Is there a gap in a qutrit chain with the moves 01 ↔ 10 and 02 ↔ 11 ↔ 20?

Each site of an infinite chain has the states |0⟩, |1⟩, |2⟩, and H = Σhᵢ, where hᵢ acts on 2 consecutive sites as P₁ + P₂ + 2P₃, with orthogonal projectors on
P₁: 2|01⟩ − |10⟩
P₂: 3|02⟩ − |11⟩ + |20⟩
P₃: the span of |12⟩, |21⟩, |22⟩
Bound Δ, the infimum of the positive spectrum over all finite defects and domain walls between zero-energy states.

All bounds are rounded outwards (lower ones down, upper ones up). The percentage width comes from the printed bounds, as does the percentage after “at least”, which is rounded down.

The moves conserve the count N(1) + 2N(2). Up to period 3, the repeating pattern on which no term acts is 0.

Upper bounds. H maps a finite defect in such patterns only to other shapes and positions of it, and any positive level among these is at least Δ (z is the Bloch phase per step, tried at ±1). A search of hundreds of defects for low levels gave this example:
- …000 1 000… only hops, in steps of 1. On it 5H = 5 − 2z − 2z⁻¹. At z = 1 this is 1/5.

On 3 sites, h₁+h₂ splits the strings on which it acts into connected classes:
001 010 100: [[4,−2,0], [−2,5,−2], [0,−2,1]]/5, eigenvalues 0, 3/5, 7/5
002 011 020 101 110 200: [[45,−15,15,0,0,0], [−15,49,−5,−22,0,0], [15,−5,50,0,−15,15], [0,−22,0,55,−22,0], [0,0,−15,−22,16,−5], [0,0,15,0,−5,5]]/55, characteristic polynomial x²(3025x⁴ − 12100x³ + 17166x² − 10132x + 2057), eigenvalues 0 (×2), 0.445, 0.869, 1.13, 1.56
012 021 102 111 120 201 210: [[154,0,−22,0,0,0,0], [0,155,0,−15,0,15,0], [−22,0,56,−15,15,0,0], [0,−15,−15,10,−5,−5,0], [0,0,15,−5,115,0,0], [0,15,0,−5,0,49,−22], [0,0,0,0,0,−22,121]]/55, eigenvalues 0.0659, 0.748, 0.946, 2.15, …
022 112 202 211 220: [[31,−3,3,0,0], [−3,23,−1,0,0], [3,−1,10,−3,3], [0,0,−3,23,−1], [0,0,3,−1,23]]/11, characteristic polynomial (x − 2)²(121x³ − 726x² + 1300x − 624), eigenvalues 0.766, 2 (×2), 2.28, 2.95
121 (and 4 more with this spectrum): 4

A short certificate, checked exactly, is M = 0.17{h₁,h₂} + 0.45{h₂,h₃} + 0.38{h₃,h₄} + 0.5{h₁,h₃} + 0.5{h₂,h₄} + {h₁,h₄} + ΣᵢΣ_P aᵢ(P) g(P) Pᵢ ≥ 0, where h = Σg(P) P:
projector | g | a₁, a₂, a₃, a₄ | g − Σa
P₁ | 1 | 0.05, 0.3, 0.4, 0.13 | 0.12
P₂ | 1 | 0.2, 0.3, 0.28, 0.1 | 0.12
P₃ | 2 | 0.11, 0.6, 0.75, 0.42 | 0.12
The anticommutators have total weight 1 at each distance up to 3, as in H², and farther terms commute and have products ≥ 0. So the translates of M add up to at most H² − 0.12H, and Δ ≥ 0.12.

Lower bounds. Let εₘ be the least nonzero level of m consecutive terms with open ends. Terms more than 1 apart commute, so their products are ≥ 0, and ‖h‖ ≤ 2. Squaring the block and adding its translates, as Knabe did, then gives Δ ≥ (mεₘ − 2)/(m − 1), which no length below makes positive. More flexibly, a semidefinite program makes Σᵢⱼhᵢhⱼ/(m − |i − j|) − γΣhᵢ/m + Y⊗1 − 1⊗Y ≥ 0 on the block, where Y acts on the excited states of m − 1 terms, within each class of strings that they connect. Over all translates Y cancels and only distant products are missing, so H² ≥ γH and Δ ≥ γ.
m | largest matrix | εₘ ≥ | in the class of | unknowns in Y | γ | seconds
2 | 7 | 0.0658 | 012 | 5 | fails (≈ −0.51) | 0.02
3 | 19 | 0.0529 | 0012 | 61 | 0.1954 | 0.06
4 | 51 | 0.0492 | 00012 | 540 | 0.199999 | 0.2
5 | 141 | 0.0482 | 000012 | – | not run | 0.06

What mattered at m = 4. Each version of that inequality is limited by a worst block state (uncertified), whose products at distance 0, 1, … add up to about the best γ, in units of its energy. With Y = 0 it has 54, 40, 5, 1% of its energy on successive terms, whereas Y forces equal shares.
version | % of its energy in the leading parts of h | products by distance | γ
Y = 0 | P₂: 44, P₃: 34, P₁: 22 | 1.341, −1.765, 0.084, 0.002 | none
no products beyond distance 1 | P₂: 63, P₃: 33, P₁: 4 | 1.3306, −1.2396 | 0.0909
full | P₁: 100 | 1.000, −0.800, ≈0, ≈0 | 0.199999

So 0.199999 ≤ Δ ≤ 1/5, a width of under 0.001% of the upper bound. The level ε₅ ≤ 0.0483, with 54, 38, 7, 1, <1% of its energy on successive terms, lies at least 75% below Δ: the ends put it inside the bulk gap.